Ground-state bootstrap of two coupled Kerr oscillators with three-photon driving

Bosonic modes a and b have, with no cut-off on the number of quanta,
  H = a†²a² − a†a + 0.5(a†³ + a³) + b†²b² − b†b + 0.5(b†³ + b³) + (a†b† + ab).
Bound its lowest eigenvalue E₀ on both sides.

Bounds, including derived ones, are rounded outwards (lower ones down, upper ones up). Widths and growth factors come from the printed numbers, and keep two significant digits.

H conserves a†a − b†b modulo 3. Means are taken in a ground state, averaged over all phase rotations that fix H, (a, b) → (b, a) and complex conjugation, so they are real. The equations of motion are
  [a, H] = 2a†a² + 1.5a†² − a + b†
  [b, H] = 2b†b² + 1.5b†² + a† − b
Stationarity, ⟨[O, H]⟩ = 0, gives
  O = ab: 2⟨a†a²b⟩ + 2⟨b†ab²⟩ + 1.5⟨b†a²⟩ + 1.5⟨b†²a⟩ + ⟨a†a⟩ − 2⟨ab⟩ + ⟨b†b⟩ + 1 = 0
  O = a³: 6⟨a†a⁴⟩ + 4.5⟨a†²a²⟩ + 3⟨a³⟩ + 3⟨b†a²⟩ + 9⟨a†a⟩ + 3 = 0
  O = b³: 6⟨b†b⁴⟩ + 4.5⟨b†²b²⟩ + 3⟨b†²a⟩ + 3⟨b³⟩ + 9⟨b†b⟩ + 3 = 0
No operator lowers the ground energy, so ⟨O†[H, O]⟩ ≥ 0:
  O = a: −2⟨a†²a²⟩ − 1.5⟨a³⟩ + ⟨a†a⟩ − ⟨ab⟩ ≥ 0
  O = a†: 2⟨a†²a²⟩ + 1.5⟨a³⟩ + 3⟨a†a⟩ + ⟨ab⟩ − 1 ≥ 0
  O = a†a: −4.5⟨a³⟩ − ⟨ab⟩ ≥ 0
  O = a†b: 2⟨a†²b†a²b⟩ − 2⟨a†b†²ab²⟩ + 1.5⟨b†a³b⟩ − 1.5⟨a†ab³⟩ − ⟨a†a²b⟩ + 4⟨a†b†ab⟩ + ⟨b†ab²⟩ − 2⟨b†²b²⟩ − 1.5⟨b³⟩ − 2⟨ab⟩ ≥ 0

For a short certificate, H equals −8.4 + Σ v†Gv, where the positive pivots of G's Gaussian elimination show that it is a sum of squares:
  v = (ab, b†b, a†a, 1), G = [0.182, −0.232, 0, 0.9402; −0.232, 0.339, −0.1382, −0.948; 0, −0.1382, 0.576, −1.1465; 0.9402, −0.948, −1.1465, 7.367], pivots ≈ 0.18, 0.043, 0.13, 0.17
    v†Gv = 0.576a†²a² − 0.0944a†b†ab − 0.232(a†b†²b + b†ab²) + 0.339b†²b² − 1.717a†a + 0.9402(a†b† + ab) − 1.557b†b + 7.367
  v = (a², b, a†), G = [0.424, 0.0842, 0.5; 0.0842, 0.0266, 0.105; 0.5, 0.105, 0.597], pivots ≈ 0.42, 0.0099, 0.0041
    v†Gv = 0.424a†²a² + 0.5(a†³ + a³) + 0.0842(a†²b + b†a²) + 0.597a†a + 0.105(a†b† + ab) + 0.0266b†b + 0.597
  v = (b², a†b, a, b†), G = [0.661, 0.232, −0.15, 0.5; 0.232, 0.0944, −0.0842, 0.15; −0.15, −0.0842, 0.12, −0.0452; 0.5, 0.15, −0.0452, 0.436], pivots ≈ 0.66, 0.013, 0.0092, 0.0034
    v†Gv = 0.0944a†b†ab + 0.232(a†b†²b + b†ab²) + 0.661b†²b² − 0.0842(a†²b + b†a²) + 0.5(b†³ + b³) + 0.12a†a − 0.0452(a†b† + ab) + 0.5304b†b + 0.436
So E₀ ≥ −8.4.

By themselves, squares O†O with O above degree 2 add nothing, since their leading terms can't cancel. They count in the rows that impose both ⟨O†O⟩ ≥ 0 and ⟨O†[H, O]⟩ ≥ 0. The table has the least and greatest ⟨H⟩ that the constraints allow, for all O up to a degree, from exactly checked semidefinite duals. The width between them is relative to 1.48, the best upper bound's gain over the best coherent state, whose energy is about −4.130.

constraints | free moments | lower | upper | width | seconds
squares only | 8 | −7.61 | none | — | 0.02
both, degree 2 | 12 | −7.61 | −0.97 | 4.5 | 0.05
both, degree 3 | 29 | −5.90 | −2.23 | 2.5 | 0.1
both, degree 4 | 52 | −5.6176 | −4.88 | 0.50 | 0.5
both, degree 5 | 78 | −5.6108022 | −5.532 | 0.053 | 2
both, degree 6 | 121 | −5.61079911 | −5.6107975 | 1.1×10⁻⁶ | 22

A trial state with 30 oscillator states a mode gives E₀ ≤ −5.61079910. With constraints left out at degree 5, each bound's distance from the opposite end of the best interval, [−5.61079911, −5.61079910], grows by the factor in brackets:

restriction | lower | upper
O above degree 2 only annihilates | −7.04 (×4.6×10⁵) | −1.76 (×49)
O above degree 2 has at most one creation operator | −5.674 (×20000) | −4.59 (×13)
no O above degree 2 mixes modes | −5.72 (×35000) | −2.04 (×45)
⟨O†[H, O]⟩ ≥ 0 only to degree 4, stationarity kept | −5.610859 (×19) | −5.41 (×2.5)
⟨O†O⟩ only to degree 4 | −5.61116 (×120) | −5.37 (×3.1)

With ⟨H⟩ at most the trial state's energy, the constraints bound other means, beside uncertified values.

mean of | certified at degree 5 | an optimum with squares only
a†a | [1.77616, 1.77618] | 2.40
a†²a² | [2.63129, 2.63132] | 3.92
a†b† + ab | [−3.18419, −3.18416] | −3.86
a†b†ab | [3.50162, 3.50166] | 6.32

The best coherent state, rounded to a = −1.3 + 0.2i and b = 0.8 + 1.1i, gives E₀ ≤ −4.117. On the Fock states |1, 1⟩, |1, 4⟩, |2, 2⟩, |3, 3⟩, |4, 1⟩,
  H = [−2, √6, 2, 0, √6; √6, 7, 0, 0, 0; 2, 0, 0, 3, 0; 0, 0, 3, 6, 0; √6, 0, 0, 0, 7],
and the vector (1, −0.22, −0.59, 0.17, −0.22) gives E₀ ≤ −4.2. The ratio ⟨a†²a²⟩/⟨a†a⟩² is in [0.8340, 0.8341], so the number distribution is narrower than Poisson's. The covariance of a†a and b†b is positive, in [0.34680, 0.34692].